The anatomy of a DQG certificate for H₂NAl, (6e, 6o)

The model geometry is planar C2v, with these bond lengths in Å: Al–N 1.80; each N–H 1.02. Angle: H1–N–H2 108°. H is the Coulomb Hamiltonian of 6 electrons in the 6 natural orbitals of a ¹A₁ CASSCF/def2-SVP solution, with 8 inner orbitals (5 a₁, 1 b₁, 2 b₂) kept full. This finite model is defined by its integrals in double precision, and its lower bounds say nothing about the continuum.

Orbitals (C2v labels; main atomic weights; outer means beyond the valence shells):
1 (a₁): σ(Al–N); N 2p 52%, N 2s 22%
2 (b₁): N 2pπ
3 (a₁): on Al; Al 3s 74%, Al 3p 21%
4 (b₂): Al 3p
5 (b₁): partly outer N p
6 (a₁): σ*(Al–N); Al 3p 42%, N 2p 13%, non-valence 27%

The determinant Φ with occupations |222000⟩ lies at −297.4195 hartree. E is H's lowest singlet eigenvalue, in millihartree (mEh) from there, and −E will be called the correlation energy. Which spin and symmetry blocks of the D, Q and G conditions carry the lower bound, and which squares hold its slack?

Energy bounds are rounded outwards (lower ones down, upper ones up). The gaps and percentages that follow come from the printed numbers, except the channels' shares in Φ and Ψ, which are rounded to add up to 100%.

⟨H⟩ is linear in the one- and two-electron density matrices (the moments), so its minimum under conditions that every state obeys is a lower bound, here certified in interval arithmetic. The minimizing moments are called the optimum. With annihilators a, occupations n = a†a and their total N, ⟨B†B⟩ ≥ 0 for any linear combination B of monomials aa (D), a†a† (Q) or a†a (G). For aaa (T1) or a†aa (T2), the three-electron terms cancel in ⟨B†B + BB†⟩ ≥ 0. T2′ is ⟨B†B + CC†⟩ ≥ 0, where C is of type a†aa and B adds single annihilators to it. The moments are spin-invariant, and obey the sum rules ⟨X(N − 6)⟩ = ⟨XS_z⟩ = 0 for X = 1 or a†a. So the 6 electrons form 6 singlet and 9 triplet pairs, as do the 6 holes. The singlet operators are P(p,q) = (a_p↑a_q↓ + a_q↑a_p↓)/√2, P(p,p) = a_p↑a_p↓ and C(p,q) = (a†_p↑a_q↑ + a†_p↓a_q↓)/√2, and the triplets are represented by R(p,q) = a_p↑a_q↑ and M(p,q) = a†_p↑a_q↓. Each condition thus splits into a singlet and a triplet channel, which are matrices with a row for each operator.

Full CI (56 ¹A₁ functions) gives a state Ψ with the leading weights |222000⟩ 0.940, |220200⟩ 0.038, |112011⟩ 0.0077, |202020⟩ 0.0073, |022002⟩ 0.0039, |211011⟩ 0.0010 and occupations 1.982, 1.975, 1.920, 0.078, 0.025, 0.019. Ψ proves E ≤ −58.9515 and is numerically exact, so a lower bound's gap to that is its own slack. DQG gives E ≥ −61.16 in 0.04 s, a gap of 2.2085 mEh, or 3.7% of the correlation energy.

The multipliers found write H − L = Σ w B†B, with L the bound and w ≥ 0 in mEh, up to the sum rules and the spin average. So in Φ the squares add up to −L = 61.16 mEh. These are the largest, with the leading terms of each normalized B (all such details are uncertified).
block | terms of B that annihilate Φ | its other terms | w | ⟨B†B⟩ in Φ | product
G singlet A₁ | 0.70 C(1,6) + 0.51 C(2,5) + 0.26 C(4,4) + … | 0.25 C(3,3) − 0.13 C(1,1) − 0.12 C(2,2) + 0.11 C(5,2) + 0.09 C(6,1) + … | 1363 | 0.022 | 30.0
Q singlet A₁ | 0.94 P†(3,3) + 0.26 P†(1,3) + … | 0.20 P†(4,4) + 0.03 P†(5,5) + … | 424 | 0.039 | 16.5
G triplet A₁ | 0.68 M(1,6) + 0.58 M(2,5) − 0.30 M(3,3) + … | −0.07 M(5,2) − 0.06 M(6,1) | 579 | 0.0086 | 4.98
D singlet A₁ | 0.82 P(6,6) + 0.56 P(5,5) + … | 0.06 P(1,1) + 0.06 P(2,2) + 0.05 P(3,3) − 0.02 P(1,3) | 249 | 0.010 | 2.49
That is 88% of the sum.

In Ψ they add up to the gap, and the bound would be exact if every B annihilated Ψ. These are the largest there.
block | terms of B that annihilate Φ | its other terms | w | ⟨B†B⟩ in Ψ | product
G singlet A₁ | 0.70 C(1,6) + 0.51 C(2,5) + 0.26 C(4,4) + … | 0.25 C(3,3) − 0.13 C(1,1) − 0.12 C(2,2) + 0.11 C(5,2) + 0.09 C(6,1) + … | 1363 | 0.00025 | 0.341
Q singlet A₁ | 0.94 P†(3,3) + 0.26 P†(1,3) + … | 0.20 P†(4,4) + 0.03 P†(5,5) + … | 424 | 0.00069 | 0.293
G singlet B₁ | 0.71 C(2,6) + 0.69 C(1,5) − 0.11 C(3,5) + … | 0.03 C(5,3) + … | 527 | 0.00052 | 0.274
D singlet A₁ | 0.82 P(6,6) + 0.56 P(5,5) + … | 0.06 P(1,1) + 0.06 P(2,2) + 0.05 P(3,3) − 0.02 P(1,3) | 249 | 0.00073 | 0.182
That is 49% of the sum.

Each channel's share of those two sums, over all its squares before rounding, and the bound without it:
channel | rows | in Φ | in Ψ | E ≥ without it | factor on the gap
D singlet | 21 | 5% | 10% | −62.53 | ×1.62
D triplet | 15 | < 1% | 6% | −61.52 | ×1.16
Q singlet | 21 | 32% | 16% | −63.78 | ×2.19
Q triplet | 15 | < 1% | 2% | −61.26 | ×1.05
G singlet | 36 | 53% | 52% | −156.2 | ×44.0
G triplet | 36 | 10% | 14% | −65.08 | ×2.77

Without the G singlet, the optimum violates G, for example on orbitals 1 [σ(Al–N)], 2 [N 2pπ], 5 [partly outer N p] and 6 [σ*(Al–N)]. Take B₁ = a†₅↓a₂↓, B₂ = a†₆↓a₁↓ and B₃ = a†₂↑a₅↑.
rounded mean of | Ψ | optimum
B₁†B₁ = n₂↓(1−n₅↓) = n₂↓ − n₂↓n₅↓ | 0.987 | 0.957
B₂†B₂ = n₁↓(1−n₆↓) = n₁↓ − n₁↓n₆↓ | 0.990 | 0.957
B₃†B₃ = (1−n₂↑)n₅↑ = n₅↑ − n₂↑n₅↑ | 0.012 | 0.042
B₁†B₂ = a†₂↓a₅↓a†₆↓a₁↓ = −a†₂↓a†₆↓a₅↓a₁↓ | 0.008 | 0.001
B₁†B₃ = a†₂↓a₅↓a†₂↑a₅↑ = a†₂↑a†₂↓a₅↓a₅↑ | −0.087 | −0.193
B₂†B₃ = a†₁↓a₆↓a†₂↑a₅↑ = −a†₁↓a†₂↑a₆↓a₅↑ | −0.051 | −0.177
For B = B₁ + B₂ + 4B₃, the last column gives ⟨B†B⟩ = 0.957 + 0.957 + 16×0.042 + 2×0.001 − 8×0.193 − 8×0.177 = −0.372, against 1.081 in Ψ.

Without the G triplet, the optimum violates G, for example on orbital 3 [on Al]. For B = a†₃↑a₃↓, B†B = (1−n₃↑)n₃↓ = n₃↓ − n₃↑n₃↓ has the mean 0.001 in Ψ, but −0.004 in that optimum.

Without the Q singlet, the optimum violates Q, for example on orbitals 2 [N 2pπ] and 5 [partly outer N p]. Take B₁ = a†₅↑a†₅↓ and B₂ = a†₂↑a†₂↓.
rounded mean of | Ψ | optimum
B₁†B₁ = (1−n₅↑)(1−n₅↓) = 1 − n₅↑ − n₅↓ + n₅↑n₅↓ | 0.983 | 0.984
B₂†B₂ = (1−n₂↑)(1−n₂↓) = 1 − n₂↑ − n₂↓ + n₂↑n₂↓ | 0.008 | 0.004
B₁†B₂ = a₅↓a₅↑a†₂↑a†₂↓ = a†₂↑a†₂↓a₅↓a₅↑ | −0.087 | −0.095
In the last column the cross term's size exceeds the Cauchy–Schwarz limit √(0.984×0.004) = 0.063. For B = B₁ + 8B₂, ⟨B†B⟩ = 0.984 + 64×0.004 − 16×0.095 = −0.280, against 0.103 in Ψ.

Without the D singlet, the optimum violates D, for example on orbitals 3 [on Al], 4 [Al 3p] and 5 [partly outer N p]. Take B₁ = a₃↓a₃↑, B₂ = a₄↓a₄↑ and B₃ = a₅↓a₅↑.
rounded mean of | Ψ | optimum
B₁†B₁ = n₃↑n₃↓ | 0.959 | 0.956
B₂†B₂ = n₄↑n₄↓ | 0.039 | 0.043
B₃†B₃ = n₅↑n₅↓ | 0.008 | 0.009
B₁†B₂ = a†₃↑a†₃↓a₄↓a₄↑ | −0.192 | −0.192
B₁†B₃ = a†₃↑a†₃↓a₅↓a₅↑ | −0.009 | −0.038
B₂†B₃ = a†₄↑a†₄↓a₅↓a₅↑ | 0.002 | −0.021
For B = B₁ + 3B₂ + 3B₃, the last column gives ⟨B†B⟩ = 0.956 + 9×0.043 + 9×0.009 − 6×0.192 − 6×0.038 − 18×0.021 = −0.334, against 0.212 in Ψ.

Without the D triplet, the optimum violates D, for example on orbitals 1 [σ(Al–N)], 2 [N 2pπ], 5 [partly outer N p] and 6 [σ*(Al–N)]. Take B₁ = a₆↑a₁↑ and B₂ = a₅↑a₂↑.
rounded mean of | Ψ | optimum
B₁†B₁ = n₁↑n₆↑ | 0.0015 | 0.0008
B₂†B₂ = n₂↑n₅↑ | 0.0006 | 0.0000
B₁†B₂ = a†₁↑a†₆↑a₅↑a₂↑ | −0.0005 | −0.0009
In the last column B₂ has a mean square of about zero, which by Cauchy–Schwarz leaves no room for such a cross term. For B = B₁ + B₂, ⟨B†B⟩ = 0.0008 + 0.0000 − 2×0.0009 = −0.0010, against 0.0011 in Ψ.

Dropping a single symmetry block of G gives these lower bounds, and factors on the gap.
symmetry | rows | singlet | triplet
A₁ | 14 | −155.2 (×43.6) | −64.35 (×2.44)
A₂ | 4 | −61.16 (×1.00) | −61.16 (×1.00)
B₁ | 12 | −65.56 (×2.99) | −61.19 (×1.01)
B₂ | 6 | −61.16 (×1.00) | −61.16 (×1.00)

Adding three-index channels to DQG, one at a time:
added | rows | E ≥ | gap closed | seconds
T1 doublet | 70 | −59.567 | 72% | 0.06
T1 quartet | 20 | −60.775 | 17% | 0.04
T2′ doublet | 222 | −59.0568 | 95% | 0.2
T2′ quartet | 90 | −59.567 | 72% | 0.06
all four | 402 | −59.0562 | 95% | 0.2